Hydrogen in a lens-shaped cavity and an electric field

Hard paraboloids keep an electron to r + z < 2 and r − z < 8, with H = −½∇² − 1/r + 0.2z, in atomic units. Enclose E, the lowest level with L_z = 0, in the 3D continuum.

Bounds are rounded outwards (lower ones down, upper ones up), as are the least and greatest ratios before they are added. Gaps come from the printed numbers.

The cavity runs from z = −4 to 1, so the free atom gives E ≥ −0.5 − 0.8.

With ξ = r + z, η = r − z and ψ = f(ξ)g(η), r(H − ε)ψ/ψ = α(ξ) + β(η) − 1, where
  αf = −ξf″ − f′ + (0.05ξ² − ½εξ)f,
  βg = −ηg″ − g′ + (−0.05η² − ½εη)g.
For positive f and g that vanish at the wall, min α + min β ≥ 1 proves E ≥ ε, and max α + max β ≤ 1 proves E ≤ ε, since (H − ε)ψ/ψ then has one sign (Barta). Put ξ = 2t in f and η = 8t in g, with derivatives in t from now on. When a quotient's numerator and denominator are expanded in t^j(1 − t)^(n − j), it is a weighted mean of the ratios of their coefficients.

At ε = −0.5:
  αf = −½t f″ − 0.5f′ + (½t + 0.2t²)f, and a finite α needs f″(1) = −f′(1),
  f = (1 − t)(7 − 4t + t²) = 7 − 11t + 5t² − t³,
  α = (5.5 − t − 0.6t² − 0.3t³ + 0.2t⁴)/(7 − 4t + t²),
  with ratios 5.5/7 ≈ 0.786, 21/24 ≈ 0.875, 29.4/31 ≈ 0.948, 17.5/18 ≈ 0.972, 3.8/4 ≈ 0.950.
  βg = −0.125t g″ − 0.125g′ + (2t − 3.2t²)g, and a finite β needs g″(1) = −g′(1),
  g = (1 − t)(2 − 2t + 5t² − 3t³) = 2 − 4t + 7t² − 8t³ + 3t⁴,
  β = (0.5 + t − 4.4t² + 16.4t³ − 22t⁴ + 9.6t⁵)/(2 − 2t + 5t² − 3t³),
  with ratios 0.5/2 ≈ 0.250, 3.5/8 ≈ 0.438, 4.6/17 ≈ 0.271, 14.2/20 ≈ 0.710, 4.1/11 ≈ 0.373, 1.1/2 ≈ 0.550.
Since 0.78 + 0.25 > 1, E ≥ −0.5.

At ε = −0.2:
  αf = −½t f″ − 0.5f′ + (0.2t + 0.2t²)f,
  f = (1 − t)(7 − 4t + t²) = 7 − 11t + 5t² − t³,
  α = (5.5 − 3.1t + 0.6t² − 0.6t³ + 0.2t⁴)/(7 − 4t + t²),
  with ratios 5.5/7 ≈ 0.786, 18.9/24 ≈ 0.788, 24.3/31 ≈ 0.784, 13.3/18 ≈ 0.739, 2.6/4 ≈ 0.650.
  βg = −0.125t g″ − 0.125g′ + (0.8t − 3.2t²)g,
  g = (1 − t)(1 + 3t² − t³ − t⁴) = 1 − t + 3t² − 4t³ + t⁵,
  β = (0.125 − 0.575t − 0.075t² + 5.525t³ − 10.4t⁴ + 2.4t⁵ + 3.2t⁶)/(1 + 3t² − t³ − t⁴),
  with ratios 0.125/1 ≈ 0.125, 0.175/6 ≈ 0.029, −1.075/18 ≈ −0.060, 1.975/31 ≈ 0.064, 1.85/29 ≈ 0.064, −4.25/13 ≈ −0.327, 0.2/2 ≈ 0.100.
Since 0.79 + 0.13 < 1, E ≤ −0.2.

Polynomials fitted to flatten α and β do better, and are checked exactly. Numerical solutions guide the fits and each ε. The ranges are taken at ε ≈ E, and gaps are relative to the free level's binding 1/2. Degree 2 gave no enclosure.
degree | range of α | range of β | lower | upper | relative gap | seconds
3 | 0.053 | 2.1 | −1.8 | −0.1 | 3.4 | 0.1
4 | 0.0018 | 0.064 | −0.358 | −0.294 | 0.13 | 0.2
6 | 2.8e-5 | 0.026 | −0.344 | −0.324 | 0.040 | 0.1
8 | 4.4e-8 | 6.1e-4 | −0.33423 | −0.33377 | 9.2e-4 | 0.1
11 | 1.3e-12 | 2.6e-6 | −0.3339995 | −0.3339975 | 4.0e-6 | 0.2
15 | 3.1e-15 | 2.0e-9 | −0.3339985070 | −0.3339985054 | 3.2e-9 | 0.2
α and β approach the separation constants 0.8096 and 0.1904 (uncertified).

Varying the coefficient of z:
coefficient of z | lower | upper
−0.2 | 0.06514 | 0.06515
0 | −0.09328 | −0.09327
0.2 | −0.33400 | −0.33399
0.4 | −0.68181 | −0.68180
E is concave in that coefficient, so at 0.2 the chords give −1.74 ≤ ⟨z⟩ ≤ −1.20.